Ground state of 14 particles with the Yukawa repulsion exp(−3r)/r in a hard-walled disc

14 identical classical particles are confined to the disc ρ ≤ 1 in 2 dimensions. Each of the 91 pairs adds v = exp(−3r)/r, with r the straight-line distance. Enclose the lowest energy E₀ over all configurations.

Bounds, including the cost of any other n, are rounded outwards (lower ones down, upper ones up). Gaps come from the printed bounds, and shares of the gap are rounded so that they add up.

The tangent in r² at r = 1.47 gives v ≥ 0.030636 − 0.010351r² (rounded outwards). All points lie in a ball of squared radius 1, so Σ_pairs r² ≤ 196, and E₀ ≥ 0.75. A regular 14-gon at ρ = 1 has the distances 0.445, 0.868, 1.247, 1.564, 1.802, 1.95, 2. Unrounded, they give v = 0.591, 0.0853, 0.0190, 0.00587, 0.00249, 0.00148, 0.00124, so E₀ ≤ 9.89.

The best of 600 numerical descents (one mirror line), with its particles grouped by ρ, and with distances and energies from the unrounded positions:
particles | ρ | azimuths φ (°) | nearest r | Σv within
3 | 0.373 | 11 131 251 | 0.63 to 0.64 | 0.6687
11 | 1 | 0 33 66 98 131 164 197 229 262 295 327 | 0.55 to 0.57 | 4.1197
Pairs between rows add 2.4978. The total, verified and rounded up, gives E₀ ≤ 7.2862.

Let K(x, x′) = Σ_m K_m(ρ, ρ′) cos m(φ − φ′). If each K_m is a positive semidefinite form in a few functions of ρ, then Σ_ij K, with i = j included, is a sum of squares. Subtracting it and sharing the one-body terms among the pairs gives E₀ ≥ 91 min [v − 2K(x, x′) + W(x) + W(x′)] with W = −K(x, x)/13. With functions adapted to the trial configuration above, a semidefinite program picks K at sampled positions, and the minimum is then bounded rigorously on small cells that cover all positions. Its dual, the relaxed optimum, is a pair distribution that no configuration need have. The table gives its (uncertified) particle count and mean ρ in zones cut midway between the rows above. Gaps are relative to 14a|v′(a)| = 12.6, with a = 0.558 the median nearest distance.
functions for m = 0, 1, … | relaxed optimum | lower bound | gap | seconds
3 1 1 1 | 1.02 at 0.08, 12.98 at 1 | 3.84 | 27% | 7.1
4 2 2 1 1 1 | 1.85 at 0.29, 12.15 at 1 | 6.15 | 9.0% | 7.6
5 3 3 2 2 2 1 1 1 | 3 at 0.38, 11 at 1 | 7.2389 | 0.38% | 9.2
7 5 4 4 4 3 3 2 2 1 1 1 1 | 3 at 0.37, 11 at 1 | 7.2794 | 0.054% | 11
8 7 6 6 6 5 5 4 4 3 3 2 2 2 2 1 1 1 1 | 3 at 0.37, 11 at 1 | 7.2805 | 0.045% | 10

A harmonic costs nothing on a thin ring where its own sum vanishes. On the trial's largest row, the unrounded angles give Σ_ij cos m(φ − φ′) = 6×10⁻⁸, 8×10⁻⁶, 0.02, 1×10⁻⁹, 0.0005, 0.0004, 4×10⁻⁸, 0.12, 0.0001, 1×10⁻⁵, 120.54, 5×10⁻⁶, 0.0004, 0.37 for m = 1 to 14. Of the best kernel's gap of 0.0057 (with shares from unrounded values), 46% is the trial's Σ_ij K, led by m = 3 (28%) and m = 8 (15%). Passing from sampled positions to whole cells loses 38%, and the rest is pairs above the minimum.

The number n of particles with ρ < 0.6875 is 3 in the trial and 3 in the best kernel's relaxed optimum. Once n is fixed, pairs with two, one or no particles there can have separate minima. For n = 3 a new kernel gives 3 × 0.0307802 + 33 × 0.0842488 + 55 × 0.0801469 ≥ 7.2806. One more kernel is made for n = 0 to 2 together and one for n = 4 to 14 together (25 s in all), and each n takes the best bound from any kernel, the earlier ones included:
n | E, at least
0 | 8.1939
1 | 8.0079
2 | 7.5364
3 | 7.2806
4 | 7.5245
5 | 7.9151
6 to 14 | 8.2911
Every ground state thus has n = 3, and any other n costs at least 0.23 more. In all, 7.2806 ≤ E₀ ≤ 7.2862, a gap of 0.044% against the tangent's 52%.